The best shape of cluster for the Kondo lattice model on the ladder with decorated rungs at n = 1/3

Spin-½ electrons move on an infinite one-dimensional lattice with sites A, B and C in each cell. Each site i also has a localized spin ½, labelled i′. Each cell's bonds, with the far end's cell offset in brackets, are of two types:
  α (legs): A–A(1), C–C(1)
  β (rungs): A–B, B–C
Coordination numbers are 3 for A and C, and 2 for B.

  H = −Σ_bonds t T_ij + Σ_sites J_K S_i·S_i′,

with T_ij = Σ_σ (c†_iσ c_jσ + h.c.), n_i = n_i↑ + n_i↓ and S_i the spin at i. Here t = 1 and J_K = −8. There are n = 1/3 electrons per site, or 1 per cell, and e is the ground-state energy per site.

Which of these clusters of five sites gives the highest lower bound on e? Sites are named by position, so B1 is site B of cell 1.
  (a) A0 B0 A1 A2 A3
  (b) A0 A1 B1 C1 A2
  (c) A0 B0 C0 A1 B1
  (d) A0 B0 C0 A1 C1

Bounds are rounded outwards (lower ones down, upper ones up). Gaps come from the printed numbers.

Averaging a ground state over the lattice's symmetries keeps its energy and gives equivalent terms equal means. The equivalent sites are A ~ C. So if a cluster operator h has the same total coefficient, for each type of term, as one cell of H − μ Σ n_i, then 3e − μ = ⟨h⟩, which is at least the lowest level λ of h over all sectors of particle number and Sᶻ. Each bound has its own best μ, and a cluster's means refer to a mixture of the lowest states of h with the right density. A cell has two α bonds and two β bonds, so with the sites numbered as listed, equal weights are:
cluster | bonds | shape | weight of a bond (α, β) | of a site (A, B)
(a) | α 13 34 45, β 12 | path | 2/3, 2 | 1/2, 1
(b) | α 12 25, β 23 34 | tree | 1, 1 | 1/2, 1
(c) | α 14, β 12 23 45 | path | 2, 2/3 | 2/3, 1/2
(d) | α 14 35, β 12 23 | path | 1, 1 | 1/2, 1

Upper bounds come from trial states. Uncorrelated sites, filled at random so as to minimize just the on-site terms, have energy −2/3. A Fermi sea among frozen local spins (a net spin of 0.67 per site) gives e ≤ −1.2854. Matrix-product states of bond dimension 16, 40 and 100 give e ≤ −1.2801, −1.2864 and −1.2885. A gap is the distance from a lower bound to −1.2885, relative to the energy −2/3 + 1.2885 ≈ 0.6218 gained over the uncorrelated sites.

Each bound is at its best μ. N lists the particle numbers in one optimal mixture, with uncertified probabilities.
cluster | equal weights | optimized weights | gap | N | seconds
(a) | −1.5708 | −1.4731 | 30% | 1 (0.29), 2 (0.71) | 4
(b) | −1.5023 | −1.4146 | 20% | 1 (0.265), 2 (0.735) | 2
(c) | −1.5785 | −1.4837 | 31% | 1 (0.42), 2 (0.58) | 4
(d) | −1.4956 | −1.4832 | 31% | 1 (0.17), 2 (0.83) | 1

Cluster (b) is best after optimization, while with equal weights (d) is best. Reweighting helps (a) most, by 0.0977.

The weights of (c), at μ = −3.54, round to
  h = −2 T_14 − 1.01 T_12 − 0.53 T_23 − 0.46 T_45 − 9.11 S_1·S_1′ − 0.47 S_3·S_3′ − 6.42 S_4·S_4′ − 6.96 S_2·S_2′ − 1.04 S_5·S_5′ + 3.83 n_1 + 0.32 n_3 + 2.93 n_4 + 3.07 n_2 + 0.47 n_5.
With 0, 1, 2, … electrons the lowest levels are about 0.00, −0.912, −0.910, −0.77, −0.49, 0.25, 1.41, 3.31, 7.92, 13.51, 21.24. The proved minimum gives e ≥ [−0.9124 − 3.54]/3 ≥ −1.4842. A separate certificate, not shown, has less rounded coefficients, and its own minimum over all particle numbers gives −1.4837.

The weights of (a), at μ = −3.79, round to
  h = −0.94 T_13 − 0.81 T_34 − 0.25 T_45 − 2 T_12 − 3.79 S_1·S_1′ − 7.99 S_3·S_3′ − 4.1 S_4·S_4′ − 0.12 S_5·S_5′ − 8 S_2·S_2′ + 3.03 n_1 + 2.83 n_3 + 1.54 n_4 + 0.18 n_5 + 3.79 n_2.
The levels are about 0.00, −0.626, −0.631, −0.52, −0.23, 0.64, 2.28, 5.23, 9.90, 15.54, 22.74. The proved minimum gives e ≥ [−0.6307 − 3.79]/3 ≥ −1.4736. A separate certificate with less rounded coefficients gives −1.4731.

For (b), at μ = −3.36, h is the sum over rows of the coefficient times the average of the operators.
operators | equal share | mean at equal shares (uncertified) | optimized coefficient, rounded
T_ij on β bonds, total −2:
  T_23 | 1/2 | 0.66 | −1.41
  T_34 | 1/2 | 0.54 | −0.59
S_i·S_i′ on A and C, total −16:
  S_1·S_1′, S_5·S_5′ | 1/2 | 0.06 | −5.31
  S_2·S_2′ | 1/4 | 0.12 | −10.43
  S_4·S_4′ | 1/4 | 0.07 | −0.26
n_i on A and C, total 6.72:
  n_1, n_5 | 1/2 | 0.26 | 1.95
  n_2 | 1/4 | 0.63 | 4.42
  n_4 | 1/4 | 0.27 | 0.35
The terms that leave no choice add −2(T_12 + T_25)/2 − 8 S_3·S_3′ + 3.36 n_3.
The levels are about 0.00, −0.883, −0.884, −0.73, −0.46, 0.20, 1.78, 3.47, 6.26, 12.08, 20.16. The proved minimum gives e ≥ [−0.8838 − 3.36]/3 = −1.4146. Equal weights let ⟨n_2⟩ exceed ⟨n_1⟩ by 0.37, and the optimum brings both to about 0.37.

The gap 0.1261 of (b) splits among the terms of H by the difference of their uncertified means:
term | coefficient per site | mean in the bound | in the best trial state | part of the gap
T_ij on α bonds | −2/3 | 0.6515 | 0.4704 | 0.121
T_ij on β bonds | −2/3 | 0.5302 | 0.4912 | 0.026
S_i·S_i′ on A and C | −16/3 | 0.0859 | 0.0881 | −0.012
S_i·S_i′ on B | −8/3 | 0.0633 | 0.0666 | −0.009

Two shapes can share H, each adding its own λ. Pairing (b) with (a) gains nothing at this precision. No other pair was tried.

Result: −1.4146 ≤ e ≤ −1.2885, a gap of 20%. The lower bound comes from cluster (b), as worked above.

With J_K set to zero, the optimized bounds become (a) −0.9107, (b) −0.9107, (c) −0.9107 and (d) −0.9107, so now (a), (b), (c) and (d) tie for best.